Proving the ground-state spin of a seven-site cluster with 11 bonds as a site energy varies

The seven sites have one orbital each, and the 11 bonds are 1–2–…–7, 1–4, 1–5, 1–7, 2–7 and 3–6. The Hamiltonian is H = −t Σ hᵢⱼ + U Σ nᵢ↑nᵢ↓, where hᵢⱼ = Σσ (c†ᵢσ cⱼσ + h.c.) hops along a bond. Here t = 1 and U = 4, so energies are in units of t.

Let H(λ) be this Hamiltonian with the energy of sites 2, 4 and 5 lowered by λ. E(S) is the finite model's lowest energy with six electrons and total spin S. Which spin is lowest at each point of 0.5 ≤ λ ≤ 5?

Lower bounds are rounded down, intervals where the spin is proved are rounded inwards, and those that contain a crossing outwards. Percentages come from the printed intervals.

Values on a grid prove nothing in between, but each E is a minimum of functions linear in λ, and so is concave. It therefore lies above the chord through any two lower bounds, between their points, and below the straight line ⟨H(λ)⟩ of any one trial state, whose slope is that state's occupation of the shifted sites, with a minus sign. The lower bounds below come from verified Cholesky factorizations (the numbers of multiplets are 490 for S = 0 and 588 for S = 1; 1.5 s in all), and the lines from the lowest state at each point, rounded upwards.

λ | E(0) ≥ | line above E(0) | E(1) ≥ | line above E(1) | other spins ≥
0.5 | −7.7698 | −6.4607 − 2.618λ | −7.6837 | −6.3154 − 2.7364λ | −6.6614
1.19 | −9.6360 | −6.3103 − 2.7946λ | −9.6354 | −6.1593 − 2.921λ | −8.6444
1.2 | −9.6640 | −6.307 − 2.7973λ | −9.6646 | −6.156 − 2.9237λ | −8.6739
2 | −11.9988 | −5.8891 − 3.0547λ | −12.0930 | −5.7899 − 3.1514λ | −11.0925
3 | −15.2915 | −4.5773 − 3.5713λ | −15.4052 | −4.9595 − 3.4818λ | −14.2780
3.5 | −17.1539 | −3.594 − 3.8742λ | −17.1908 | −4.3787 − 3.6605λ | −15.9348
3.66 | −17.7810 | −3.2729 − 3.9639λ | −17.7810 | −4.175 − 3.7174λ | −16.4737
3.7 | −17.9400 | −3.1928 − 3.9856λ | −17.9300 | −4.123 − 3.7315λ | −16.6090
4 | −19.1594 | −2.5919 − 4.1418λ | −19.0652 | −3.7222 − 3.8357λ | −17.6324
5 | −23.5421 | −0.467 − 4.6149λ | −23.0620 | −2.3238 − 4.1476λ | −21.1402

The lines above E(0) from λ = 4 and 5 meet at λ ≈ 4.49144, at a height of −21.1945. The nearest rival chord, under E(1), is at −21.0294 there and clears both ends too, so S = 0 on that whole interval. Between λ = 4 and 3.7, the chord under E(1) minus the line −2.5919 − 4.1418λ above E(0) goes from 0.0939 to −0.01344, which gives S = 0 from 4 down to 3.738. Between λ = 3 and 3.5, the chord under E(0) minus the line −4.9595 − 3.4818λ above E(1) goes from 0.1134 to −0.0081, which gives S = 1 from 3 up to 3.466. The points were chosen one at a time, each near the middle of a long stretch that was still open. Using every interval's chords and the lines from its two ends, they decide this much:

point added | proved | share of the range left open
0.5 and 5 | S = 0 on (0.5, 0.6) and (4.6, 5) | 89%
2 | S = 0 on (0.5, 0.76) and (4.5, 5); S = 1 on (1.72, 2.13) | 74%
3 | S = 0 on (0.5, 0.76) and (4.4, 5); S = 1 on (1.72, 3.17) | 49%
4 | S = 0 on (0.5, 0.76) and (3.81, 5); S = 1 on (1.72, 3.29) | 33%
1.2 | S = 0 on (0.5, 1.17) and (3.81, 5); S = 1 on (1.2, 3.29) | 12%
3.5 | S = 0 on (0.5, 1.17) and (3.77, 5); S = 1 on (1.2, 3.6) | 4.4%
3.7 | S = 0 on (0.5, 1.174) and (3.668, 5); S = 1 on (1.198, 3.647) | 1.0%
1.19 | S = 0 on (0.5, 1.193) and (3.668, 5); S = 1 on (1.196, 3.647) | 0.53%
3.66 | S = 0 on (0.5, 1.1937) and (3.661, 5); S = 1 on (1.1959, 3.6584) | 0.11%

The singlet and the triplet cross somewhere in 1.1937 ≤ λ ≤ 1.1959. At λ = 1.19 their lines' slopes are −2.7946 and −2.921, so raising λ favours the triplet. The triplet and the singlet cross somewhere in 3.6584 ≤ λ ≤ 3.6610. At λ = 3.66 their lines' slopes are −3.7174 and −3.9639, so raising λ favours the singlet.